A Coulomb centre in an anisotropic trap

A particle in three dimensions has H = p₁² + p₂² + (9/4)p₃² − 1/r + y²/4 + z²/4, with ħ = 1 and momenta p₁, p₂, p₃ along x, y, z. Enclose its lowest energy E₀.

Bounds are rounded outwards (lower ones down, upper ones up). Gaps and percentages come from the rounded numbers as printed.

Split the coefficient of pᵢ² as sᵢ² + tᵢ². Expanding Σ‖(sᵢ∂ᵢ + κxᵢ/r)ψ‖² ≥ 0 gives Σsᵢ²pᵢ² ≥ (κ/r)Σsᵢ(1 − xᵢ²/r²) − κ², and the last sum is at least that of the two smallest sᵢ, so κ can be set to cancel the Coulomb term. The rest of each kinetic term goes to the trap, as t²p² + w²x² ≥ tw.

All of the kinetic energy: s = (1, 1, 3/2) needs κ = 1/(1 + 1) = 1/2, so E₀ ≥ −1/4 = −0.25.

One share for all axes: s = (4/5, 4/5, 6/5) leaves t = (3/5, 3/5, 9/10), and needs κ = 1/(4/5 + 4/5) = 5/8, so E₀ ≥ −25/64 + 3/10 + 9/20 = 23/64 > 0.359.

A share for each axis: s = (1, 3/5, 9/10) leaves t = (0, 4/5, 6/5), and needs κ = 1/(3/5 + 9/10) = 2/3, so E₀ ≥ −4/9 + 2/5 + 3/5 = 5/9 > 0.555.

A radial state sees the averages over the axes, (17/12)(−∇² + V) with V = 2r²/17 − 12/(17r); call the bracket's lowest level ε. The state ψ = e^(−a²r²/2) has ⟨rⁿ⁺²⟩/⟨rⁿ⟩ = (n + 3)/(2a²) and ⟨r⟩ = 2/(√π·a), and kinetic energy 3a²/2. So ⟨−∇² + V⟩ = 3a²/2 + 3/(17a²) − 24a/(17√π), which has a minimum near a = 0.665, and a = 2/3 gives ε ≤ 2/3 + 27/68 − 16/(17√π) < 0.533. Hence, from the unrounded value, E₀ ≤ (17/12)ε ≤ 217/144 − 4/(3√π) < 0.755.

So 0.555 ≤ E₀ ≤ 0.755, a gap of 22% of the kinetic energy (0.901). Numerically (uncertified) E₀ ≈ 0.6712. On the same scale the lower bounds −0.250, 0.359 and 0.555 miss it by 102%, 35% and 13%, and the upper by 9.3%.